Ground state of a quantum graph with one independent loop and five Dirichlet ends

The wires are AB, AC, CD, CE, CF, DG, DL, FH, GI, GJ, JK, KL, AO, FO, JO, KO, LO of length 1. On each, the Hamiltonian is −d²/dx². At an end marked O, ψ = 0. At the vertices A to L, ψ is continuous and its outgoing slopes add up to zero. Bound the lowest level λ₁.

Bounds are rounded outwards (lower ones down, upper ones up), and the tabulated energies are rounded up. Gaps come from the printed bounds.

The total length is 17, and cutting AB, CE, FH or GI would isolate a part from O, so rearrangement onto an interval with one free end gives λ₁ ≥ π²/1156 ≥ 0.00853.

The torsion function w solves −w″ = 1. Its vertex values, named after the vertices, obey Σ(own − neighbour's)/ℓ = Σℓ/2, summed over a vertex's wires, of lengths ℓ:

6A − 2B − 2C = 3
−2A + 2B = 1
−A + 4C − D − E − F = 2
−2C + 6D − 2G − 2L = 3
−2C + 2E = 1
−2C + 6F − 2H = 3
−2D + 6G − 2I − 2J = 3
−2F + 2H = 1
−2G + 2I = 1
−2G + 6J − 2K = 3
−2J + 6K − 2L = 3
−2D − 2K + 6L = 3

So (A, B, C, D, E, F, G, H, I, J, K, L) = (318, 367, 440, 439, 489, 318, 457, 367, 506, 279, 233, 273)/98.

wire | ℓ | w, with x from the first end | maximum | ∫w | ∫w²
AB | 1 | 159/49 + x − x²/2 | 3.745 at B | 3.5782 | 12.826
AC | 1 | 159/49 + 171x/98 − x²/2 | 220/49 at C | 3.9507 | 15.738
CD | 1 | 220/49 + 24x/49 − x²/2 | 4.610 at x = 24/49 | 4.5680 | 20.868
CE | 1 | 220/49 + x − x²/2 | 4.990 at E | 4.8231 | 23.285
CF | 1 | 220/49 − 73x/98 − x²/2 | 220/49 at C | 3.9507 | 15.738
DG | 1 | 439/98 + 67x/98 − x²/2 | 4.713 at x = 67/98 | 4.6548 | 21.671
DL | 1 | 439/98 − 117x/98 − x²/2 | 4.480 at D | 3.7160 | 14.049
FH | 1 | 159/49 + x − x²/2 | 3.745 at H | 3.5782 | 12.826
GI | 1 | 457/98 + x − x²/2 | 253/49 at I | 4.9966 | 24.988
GJ | 1 | 457/98 − 129x/98 − x²/2 | 4.663 at G | 3.8384 | 15.010
JK | 1 | 279/98 + 3x/98 − x²/2 | 2.847 at x = 3/98 | 2.6956 | 7.286
KL | 1 | 233/98 + 89x/98 − x²/2 | 2.790 at x = 89/98 | 2.6650 | 7.117
AO | 1 | 159/49 − 269x/98 − x²/2 | 159/49 at A | 1.7058 | 3.789
FO | 1 | 159/49 − 269x/98 − x²/2 | 159/49 at F | 1.7058 | 3.789
JO | 1 | 279/98 − 115x/49 − x²/2 | 2.847 at J | 1.5068 | 2.947
KO | 1 | 233/98 − 92x/49 − x²/2 | 2.378 at K | 1.2721 | 2.091
LO | 1 | 39/14 − 16x/7 − x²/2 | 39/14 at L | 31/21 | 2.827

For a positive function, the least value of −w″/w is a lower bound (Barta), so λ₁ ≥ 1/max w ≥ 0.1936. As a trial state, w gives λ₁ ≤ ∫w/∫w² ≈ 54.682/206.85, at most 0.2644.

Grounding one more vertex (ψ = 0 there) gives a lowest level of at most λ₂. The new torsion function peaks at 4.618 for A, 4.911 for B, 11/3 for C, 11/4 for D, 4.494 for E, 4.618 for F, 3.837 for G, 4.911 for H, 149/34 for I, 4.442 for J, 4.585 for K and 4.194 for L. With D grounded it has A = 17/8, B = 21/8, C = 9/4, E = 11/4, F = 17/8, G = 30/17, H = 21/8, I = 77/34, J = 26/17, K = 45/34, L = 16/17 and peaks at E, so Barta gives λ₂ ≥ 0.363.

The energy of w is 54.682/206.85 ≈ 0.2644, and its variance is 17/206.85 − 0.2644² ≈ 0.0123. Temple's bound is 0.2644 − 0.0123/(0.363 − 0.2644), so λ₁ ≥ 0.1396, no better than Barta's 0.1936. Each further step solves −v″ = w and replaces w by v. The table gives its energy and variance, and Temple's bound both with λ₂ ≥ 0.363 and with λ₂ ≥ 0.516, which an exact count of levels proves.

step | upper | variance | lower, with 0.363 | with 0.516 | smaller gap/upper | time so far
1 | 0.26437 | 0.0123 | 0.1396 | 0.2154 | 19% | <1 ms
2 | 0.25967 | 0.0001776 | 0.25795 | 0.25897 | 0.27% | 3 ms
3 | 0.2595142 | 6.6×10⁻⁶ | 0.259450 | 0.259488 | 0.010% | 5 ms
4 | 0.259508242 | 2.55×10⁻⁷ | 0.25950577 | 0.25950724 | 0.00039% | 7 ms